Delsarte–Yudin and Cohn–Woo three-point bounds for 36 particles on the sphere S⁶ with the Riesz repulsion 1/√r

N = 36 classical particles lie on the unit sphere in ℝ⁷, and r is the chord between two. The energy E sums 1/√r over all 630 pairs, and E₀ is its minimum.

Bounds are rounded outwards (lower ones down, upper ones up). The percentages that pairs and triples leave or close come from the printed bounds.

With t = x·y = 1 − r²/2, a pair has f(t) = 1/(2 − 2t)^(1/4). The zonal polynomials of S⁶ are P₁ = t, P₂ = (7t² − 1)/6, P₃ = (3t³ − t)/2, P₄ = (33t⁴ − 18t² + 1)/16, P₅ = (143t⁵ − 110t³ + 15t)/48, … By the addition theorem, each structure factor S_k = 1 + (1/18) Σ_pairs P_k(t) is a sum of squares. For h = Σ c_k P_k,
E = 648 c₀ − 18 h(1) + Σ_pairs (f − h) + 18 Σ_(k≥1) c_k S_k,
so E₀ ≥ 648 c₀ − 18 h(1) if h ≤ f and c₁, c₂, … ≥ 0.

Where should h touch f? The uniform moments are ⟨t^j⟩ = 0, 1/7, 0, 1/21, 0, … If S₁ to S_m vanished, a particle's 35 partners would have Σ t^j = 36⟨t^j⟩ − 1 = −1, 29/7, −1, 5/7, −1, … up to j = m. Rule m, the Gauss or Radau quadrature for these sums, puts w partners at each root t of a polynomial. As f's derivatives are nonnegative, its Hermite interpolant there is an h ≤ f. Each has c_k ≥ 0, and proves E₀ ≥ 18 Σ w f. The last column is the rule's own 1 + Σ w P_(m+1)(t), which no real configuration can make negative. All entries are calculated from the unrounded t and w.
m | polynomial | t (w) | f(t) | lower bound | S_(m+1)
1 | 35t + 1 | −1/35 (35) | 0.8350 | 526.04 | −4.8
2 | (t + 1)(119t − 11) | −1 (3.88), 0.092 (31.12) | 0.7071, 0.8615 | 531.99 | −4.3
3 | 98t² + 21t − 11 | −0.459 (13.59), 0.245 (21.41) | 0.7651, 0.9020 | 534.770 | −0.072
4 | (t + 1)(99t² + 20t − 11) | −1 (0.08), −0.449 (13.72), 0.247 (21.2) | 0.7071, 0.7664, 0.9028 | 534.793 | 2.1
At m = 5, 3t³ + 63t² + 13t − 7 has a root outside (−1, 1). Rule 4 has S₆ = 1.9, S₇ = 0.13, S₈ = 0.75, S₉ = 1.2, S₁₀ = 1.2, and nothing negative up to k = 18, so by duality those degrees add nothing.

For an explicit h of degree 4, round the nodes to −1, −0.45, −0.45, 0.25, 0.25 (doubled where h is tangent). Calculated unrounded and shown to 6 decimals, f's divided differences are
order 0: 0.707107, 0.766303, 0.766303, 0.903602, 0.903602
order 1: 0.107629, 0.132121, 0.196141, 0.301201
order 2: 0.044531, 0.091458, 0.150085
order 3: 0.037542, 0.083753
order 4: 0.036969
h = 0.707107 + 0.107629(t + 1) + 0.044531(t + 1)(t + 0.45) + 0.037542(t + 1)(t + 0.45)² + 0.036969(t + 1)(t + 0.45)²(t − 0.25)
= 0.840506 + 0.210885t + 0.139058t² + 0.09854t³ + 0.036969t⁴
= 0.862131 + 0.243732 P₁ + 0.136476 P₂ + 0.065694 P₃ + 0.017924 P₄.
Here f − h = (t + 1)(t + 0.45)²(t − 0.25)² f⁽⁵⁾(ξ)/120 ≥ 0, h(1) = 1.325957 and E₀ ≥ 534.79.

Could real particles follow rule 4? Call its shells A, B, C. The polynomials ℓ_a = Σ ℓ_ak P_k that are 1 on shell a and 0 on the others are 0.0462 + 0.2941 P₁ + 1.2479 P₂, 0.2722 − 1.9622 P₁ − 2.2344 P₂, 0.6815 + 1.668 P₁ + 0.9865 P₂. Sums of their products would be uniform averages, so a pair in shell c, at t, would carry 36 Σ ℓ_ak ℓ_bk P_k(t)/n_k − ℓ_a(1)δ_bc − ℓ_b(1)δ_ac triangles with the other sides a and b, where n_k = 1, 7, 27 counts harmonics. The table uses the unrounded t and ℓ, and takes each triangle on one of its sides.
ab on c | Gram determinant | count
AA on A | −4 | −1.468
AB on A | −2.101 | 3.628
AC on A | −0.567 | −3.084
BB on A | −0.808 | −10.476
BC on A | −0.041 | 20.573
CC on A | −0.245 | 3.71
BB on B | 0.213 | 2.079
BC on B | 0.635 | 10.704
CC on B | 0.621 | 10.382
CC on C | 0.847 | 13.465
The count is negative for AA on A, AC on A and BB on A. The count is positive, although a negative determinant forbids the triangle, for AB on A, BC on A and CC on A.

For three distinct particles x, y, z let u = x·y, v = x·z, p = y·z − uv and q = (1 − u²)(1 − v²). The zonal polynomials of the azimuths about x become Q₀ = 1, Q₁ = p, Q₂ = (6p² − q)/5, Q₃ = (8p³ − 3pq)/5, Q₄ = (80p⁴ − 48p²q + 3q²)/35, Q₅ = (24p⁵ − 20p³q + 3pq²)/7, … Averaged over triples, M_k[i, j] = 34⟨u^i v^j Q_k⟩ + ⟨u^(i+j) (1 − u²)^k⟩ is positive semidefinite, by the same addition theorem, and the Gram determinant requires q ≥ p². A semidefinite program adds this up to total degree D, and interval arithmetic verifies its bound.
D | moments | nearest shells t (w) with w > 0.06, uncertified | lower bound | seconds
8 | 40 | −0.77 (0.3), −0.44 (13.6), 0.25 (21.1) | 534.799 | 0.4
10 | 66 | −0.71 (0.4), −0.45 (13.1), −0.11 (0.4), 0.25 (21) | 534.803 | 0.9
12 | 101 | −0.73 (0.1), −0.49 (8.7), −0.37 (4.9), 0.11 (1.2), 0.25 (20) | 534.806 | 0.9
14 | 146 | −0.51 (6.5), −0.4 (7.1), −0.11 (0.3), 0.22 (10.9), 0.27 (10.2) | 534.808 | 3.3
16 | 203 | …, −0.44 (9.2), −0.28 (1.3), 0.19 (2), 0.25 (16.6), 0.29 (2.5) | no gain | 20

The best of 1000 numerical descents has, numerically, 7 kinds of site, with t from −0.607 to 0.489. Its verified energy gives 534.808 ≤ E₀ ≤ 534.914. Random positions average 545.66, so the correlation energy (the amount that the upper bound saves) is 10.75. Pairs alone leave 1.1% of the correlation energy. Triples close 5.0% of that at D = 8, 8.3% at D = 10, 10.7% at D = 12, 12.4% at D = 14 and 12.4% at D = 16, leaving 0.99%.

At D = 10 the gain over pairs (uncertified) falls to 86% without M₀, 17% without M₁, 34% without M₂ and 32% without M₃. It stays above 95% without any one of q ≥ p², M₄ and M₅. At D = 16, S₁ to S₆ are 0, 0, 0, 0.0049, 2.1, 1.7 in the relaxed optimum (where 0 means under 10⁻⁴) and 1.9×10⁻⁸, 0.0012, 0.034, 0.080, 2.1, 1.6 in the trial. On the trial, the certificate's slack comes from M₂ (34%), M₃ (28%), penalized triangles (15%), M₀ (11%) and smaller terms (12%). No pair's slack can exceed the gap, so interval bounds on it show that a ground state has every r ≥ 0.27.